Random springs in a harmonic hexagonal diamond lattice: the zero-point energy

Atoms of mass 1 on the infinite hexagonal diamond lattice (puckered honeycomb layers, joined by axial bonds) have one displacement x each. A site has 3 layer bonds and 1 axial bond. A bond costs ½K(x_i − x_j)², with K = 4 (layer) and 1 (axial). Independently, with probability 3/4, each bond has its stiffness multiplied by 4.
Bound the quantum ground-state energy per atom, e, with ħ = 1.

Bounds and ranges, including those in percent, are rounded outwards (lower ends down, upper ends up). Gaps and other percentages come from the printed bounds.

Let ξ = 1 or 4 be the factor on a bond's stiffness, so that ξ_k = ⟨ξᵏ⟩ = 13/4, 49/4, 193/4, 769/4, 3073/4. With D the force-constant matrix in mass-weighted coordinates, e = ½ tr √D per atom. This is 1.72062 to 1.72075 if every ξ = 1, and 3.44124 to 3.44149 if every ξ = 4. It is jointly concave in the ξ's and, as a trace norm, jointly convex in their square roots. By Jensen's inequality, the uniform crystal with ξ = 13/4 gives e ≤ 3.1022, and that with ξ = 49/16 = ⟨√ξ⟩² gives e ≥ 3.0110. The latter is also the energy of two pure domains, up to rounding.

At most μ₀ = 1 mode per atom can have ω > 0. The moments μ_k = tr Dᵏ per atom are sums over closed walks on the springs. Staying on one has the weight K(1/m_i + 1/m_j), and stepping to another at the same atom ±K/m. Using one bond j times brings a factor ξ_j:
μ₁ = 13ξ₁ = 169/4
μ₂ = 98ξ₂ + 120ξ₁² = 2468
μ₃ = 772ξ₃ + 2664ξ₁ξ₂ + 672ξ₁³ = 166378
μ₄ = 6152ξ₄ + 27840ξ₁ξ₃ + 14688ξ₂² + 32064ξ₁²ξ₂ + 1536ξ₁⁴ = 12072647
μ₅ = 49168ξ₅ + 276960ξ₁ξ₄ + 319200ξ₂ξ₃ + 436320ξ₁²ξ₃ + 444000ξ₁ξ₂² + 184320ξ₁³ξ₂ = 915905281

Now 2e sums ω over the modes, and μ_k sums ω²ᵏ. By Hölder's inequality, e ≤ ½√(μ₀μ₁) ≤ 3.2500 and e ≥ ½√(μ₁³/μ₂) ≥ 2.7639. Polynomials that are nonnegative for ω ≥ 0 and have no odd power beyond ω, summed over the modes, do better:
(ω − 5)²(ω − 8)²(ω² + 26ω + 209) = ω⁶ − 218ω⁴ + 26601ω² − 175760ω + 334400 ≥ 0, so 351520e ≤ 334400μ₀ + 26601μ₁ − 218μ₂ + μ₃, or e ≤ 3.0913.
ω(ω − 6)²(ω − 9)²(31ω³ + 930ω² + 9999ω + 40500) = 31ω⁸ − 7578ω⁶ + 698463ω⁴ − 36452916ω² + 118098000ω ≥ 0, so 236196000e ≥ 36452916μ₁ − 698463μ₂ + 7578μ₃ − 31μ₄, or e ≥ 2.9758.

Such polynomials with n double roots need the moments up to μ_2n, and the best roots are Gauss nodes. The moments are exact, from an expansion in the fluctuations of ξ with the listed number of terms.
n | μ_2n/μ_(2n−1) | terms | e ≥ | e ≤ | gap/upper bound | seconds from n − 1 to n
2 | 72.6 | 115 | 2.984 | 3.087 | 3.3% | 0.003
3 | 78.2 | 924 | 3.034 | 3.070 | 1.2% | 0.006
4 | 81.5 | 7109 | 3.0496 | 3.0646 | 0.49% | 0.03
5 | 83.7 | 53898 | 3.0558 | 3.0631 | 0.24% | 0.2
6 | 85.4 | 404430 | 3.0584 | 3.0625 | 0.13% | 2
7 | 86.6 | 3009902 | 3.05978 | 3.06213 | 0.077% | 21
In all, 3.05978 ≤ e ≤ 3.06213.

The random mixture lies 1.60% to 1.70% above two pure domains. At other probabilities, with n = 6:
probability | μ₁ | μ₂ | e ≥ | e ≤ | excess over domains
0.1 | 16.9 | 447.8 | 1.9117 | 1.9181 | 0.9% to 1.4%
0.25 | 22.75 | 833 | 2.1957 | 2.2028 | 2.0% to 2.5%
0.5 | 32.5 | 1583 | 2.6443 | 2.6499 | 2.4% to 2.7%
0.9 | 48.1 | 3063.8 | 3.2906 | 3.2940 | 0.6% to 0.8%